The best order of 4 unequal inverse-square repellers in a linear harmonic trap

4 classical particles move on the x axis: 2 of kind A (charge q = 1, trap energy 0.5x²) and 2 of kind B (charge q = 1, trap energy 1.5x²). A pair at distance r adds qq′/r². Find the order in the ground state, and enclose its energy E₀.

Bounds, including the cost of other orders, are rounded outwards (lower ones down, upper ones up), and the closest rival's energy down and its slack up. Percentages come from the printed bounds.

Clusters first. Write each trap energy as kx²/2. The k total 8, so Lagrange's identity bounds the trap energy below by Σ_pairs kk′r²/16, and each pair can be minimized alone.
pair | number | energy | best r | minimum
AA | 1 | (1/16)r² + 1/r² | 2 | 0.5000
AB | 4 | (3/16)r² + 1/r² | 1.52 | 0.8660
BB | 1 | (9/16)r² + 1/r² | 1.155 | 1.5000
So E₀ ≥ 5.46. The sum of a triple's three such pair energies has the minimum (certified as below) ABA 2.372 (×2), ABB 3.637 (×2). Each pair lies in 2 triples, and dividing the total by 2 gives E₀ ≥ 6.00.

In a fixed order each pair energy is convex in x′ − x, so it lies above its tangent at trial positions, a constant force 2qq′/r³. The particles then decouple. With G the net force on one from the others, minimizing kx²/2 − Gx gives E ≥ E_trial − Σ (kx − G)²/(2k) for that whole order. Take ABBA at −1.6, −0.5, 0.5, 1.6. For each later particle, a row gives the distance, the pair energy and the force on that particle.
A₁ | 1.1, 0.826, 1.503 | 2.1, 0.227, 0.216 | 3.2, 0.098, 0.061
B₂ | 1, 1, 2 | 2.1, 0.227, 0.216
B₃ | 1.1, 0.826, 1.503
particle | G | kx | slack
A₁ | −1.78 | −1.6 | 0.0162
B₂ | −0.713 | −1.5 | 0.103
B₃ | 0.713 | 1.5 | 0.103
A₄ | 1.78 | 1.6 | 0.0162
The rows' pair energies sum to 1.151 + 1.227 + 0.826, and the trap adds 3.310. The minimum for ABBA is therefore in [6.27, 6.52].

trial for ABBA | lower | upper | gap/E₀
equal spacing 1.1 from −1.65, matched to the equilibrium | 5.89 | 6.62 | 11%
equilibrium rounded to 0.1 | 6.27 | 6.52 | 3.9%
equilibrium rounded to 0.01 | 6.4805 | 6.4839 | 0.052%
equilibrium rounded to 0.001 | 6.483414 | 6.483446 | 0.00049%
Measured from the final upper bound, the cluster bounds leave 16% and 7.5%.

The closest rival, AABB, taken at −1.99, −0.93, 0.02, 0.95, has the unbalanced forces −0.014, −0.024, 0.033, 0.016, so it can't go below its energy less its slack, 7.567 − 0.001 = 7.566. Certifying all 4 orders (up to reflection) at their equilibria, in interval arithmetic, took under 0.01 s.
rank | order | spacings | E, at least
1 | ABBA | 1.15, 0.93, 1.15 | 6.483441
2 | AABB | 1.06, 0.95, 0.93 | 7.56
3 | ABAB | 1.12, 0.88, 0.88 | 8.14
4 | BAAB | 0.85, 0.85, 0.85 | 10.05
The first equilibrium's energy is at most 6.483442. So 6.483441 ≤ E₀ ≤ 6.483442, and the ground state is ABBA. Any inequivalent order costs at least 1.0 more, about 15% of E₀.